A one-dimensional cluster A₃BC with contact forces

The real line holds three bosons A of mass 3, one particle B of mass 3 and one particle C of mass 1. H = Σpᵢ²/2mᵢ + Σgᵢⱼδ(xᵢ − xⱼ) over ten pairs (ħ = 1), where g(AA) = 2, g(AB) = 1, g(AC) = −2 and g(BC) = −2. Is A₃BC stable, and where is the bottom E of its spectrum?

Decimal bounds are rounded outwards (lower ones down, upper ones up). Percentages come from the printed bounds.

A pair of reduced mass μ has the cusp exp(−κ|x|), with κ = −μg: κ(AA) = −2 × 3/2 = −3, κ(AB) = −1 × 3/2 = −3/2, κ(AC) = 2 × 3/4 = 3/2 and κ(BC) = 2 × 3/4 = 3/2. So AC is bound at −½ × 3/2 × 2 = −3/2 and BC is bound at −½ × 3/2 × 2 = −3/2.

Hall–Post: the internal kinetic energy is the sum of the pairs' relative ones with weights (mᵢ + mⱼ)/13, and each weight divides that pair's energy. Dropping the AA and AB repulsion leaves E ≥ −3 × (3/2)/(4/13) − (3/2)/(4/13) = −39/2 = −19.5000.

Barta: E is at least the least Hψ/ψ of any positive ψ. The product ψ of the ten cusps cancels every δ, and decays in each gap at the rate a = Σκ of the pairs spanning it. With vᵢ = −∂ᵢ ln ψ/mᵢ, the ten orderings up to reflection have
ordering | a | v | Hψ/ψ = −Σ½mv²
AAABC | −6, −6, 0, 6 | 2, 0, −2, −2, 6 | −36
AAACB | −6, −6, 0, −3 | 2, 0, −2, 3, −1 | −18
AABAC | −6, −6, −3, 6 | 2, 0, −1, −3, 6 | −39
AABCA | −6, −6, −3, −6 | 2, 0, −1, 3, −2 | −18
AACAB | −6, −6, −6, −3 | 2, 0, 0, −1, −1 | −9
AACBA | −6, −6, −6, −6 | 2, 0, 0, 0, −2 | −12
ABAAC | −6, −6, −3, 6 | 2, 0, −1, −3, 6 | −39
ABACA | −6, −6, −3, −6 | 2, 0, −1, 3, −2 | −18
ACAAB | −6, −3, −6, −3 | 2, −3, 1, −1, −1 | −15
BAAAC | −3, −6, −3, 6 | 1, 1, −1, −3, 6 | −36
The least value, in AABAC and ABAAC, proves E ≥ −39. The rate between A₂ and ABC is −6, so ψ is not normalizable and is no trial state.

The v need not be a gradient. Squaring ∂ᵢ + mᵢvᵢ proves E ≥ −max Σ½mv² whenever the separation speeds of two neighbours, before and after their exchange, add up to at least −2g: −4 for AA, −2 for AB, 4 for AC and 4 for BC. The optimum rounds to this, with v reversed and negated in mirror images.
ordering | v | Σ½mv²
AAABC | 0, 0, 0, −1, 3 | 6
AAACB | 0, 0, −1.51, 1.13, 1.13 | 5.97395
AABAC | 0, 0, 0, −1, 3 | 6
AABCA | 0, −0.33, −1.33, 1.26, 1.26 | 5.9919
AACAB | 0, −1.56, −0.2, 1.16, 0.46 | 6.0062
AACBA | 0, −1.44, −0.03, 1.38, 0.08 | 5.97705
ABAAC | 0, 0, 0, −1, 3 | 6
ABACA | 0, −0.34, −1.34, 1.25, 1.25 | 5.9918
ACAAB | −1.13, −1.13, 1.51, 0, 0 | 5.97395
BAAAC | 0, 0, 0, −1, 3 | 6
In AABAC, for instance, AA has 2 × 0 = 0, AB has 0 + 0 = 0 with ABAAC, BA has −1 − 1 = −2 with AAABC and AC has 4 + 0 = 4 with AABCA. Hence E ≥ −6.0062.

For an upper bound, let the rate in a gap depend freely on the two groups that it separates: a = 0.01 for A–A₂BC, 1.3 for B–A₃C, 3.8 for C–A₃B, 1.4 for A₂–ABC, 1.4 for AB–A₂C, 2.6 for AC–A₂B and 3 for BC–A₃.
ordering | probability | v | Σ½mv² | contacts Σga
AAABC | 0.0006 | −1/300, −139/300, −8/15, −4/15, 3.8 | 8.075 | 0.02 + 2.8 + 3 − 7.6 = −1.78
AAACB | 0.0017 | −1/300, −139/300, −8/15, 1.7, 13/30 | 2.475 | 0.02 + 2.8 − 6 − 2.6 = −5.78
AABAC | 0.0007 | −1/300, −139/300, −0.4, −0.4, 3.8 | 8.022 | 0.02 + 1.4 + 2.6 − 7.6 = −3.58
AABCA | 0.2568 | −1/300, −139/300, −0.4, 2.59, 1/300 | 3.916 | 0.02 + 1.4 − 5.2 − 0.02 = −3.8
AACAB | 0.0037 | −1/300, −139/300, 0, 1/30, 13/30 | 0.6054 | 0.02 − 2.8 − 2.8 + 1.3 = −4.28
AACBA | 0.4770 | −1/300, −139/300, 0, 139/300, 1/300 | 0.6441 | 0.02 − 2.8 − 2.8 + 0.01 = −5.57
ABAAC | 0.0007 | −1/300, −139/300, −0.4, −0.4, 3.8 | 8.022 | 0.01 + 1.4 + 5.2 − 7.6 = −0.99
ABACA | 0.2568 | −1/300, −139/300, −0.4, 2.59, 1/300 | 3.916 | 0.01 + 1.4 − 5.2 − 0.02 = −3.81
ACAAB | 0.0020 | −1/300, −2.59, 0.4, 1/30, 13/30 | 3.877 | −0.02 − 5.2 + 2.8 + 1.3 = −1.12
BAAAC | under 0.0001 | −13/30, −1/30, −0.4, −0.4, 3.8 | 7.983 | 1.3 + 2.8 + 5.2 − 7.6 = 1.7
The unrounded entries give E ≤ −2.2948, and sums of 3, 8 and 24 such functions, with identical particles told apart and then symmetrized, give −2.4352, −2.4969 and −2.5202 (4.8 s).

Against E ≤ −2.5202, relative gaps are 674% for Hall–Post, 1447% for Barta and 138% for the unrounded v, whose bound is −5.9922 (40 ms). Dropping the AA repulsion lowers that to −7.558. Dropping the AB repulsion lowers that to −6.960.

The same bound on the fragments gives thresholds of at least −4.7743 for A + A₂BC, at least −4.7408 for B + A₃C, at least −3.2750 for AB + A₂C, at least −3.2750 for A₂ + ABC, −3/2 for AC + A₂B, −3/2 for BC + A₃ and 0 for C + A₃B. The upper bound is not below the value for A + A₂BC, so stability is left open.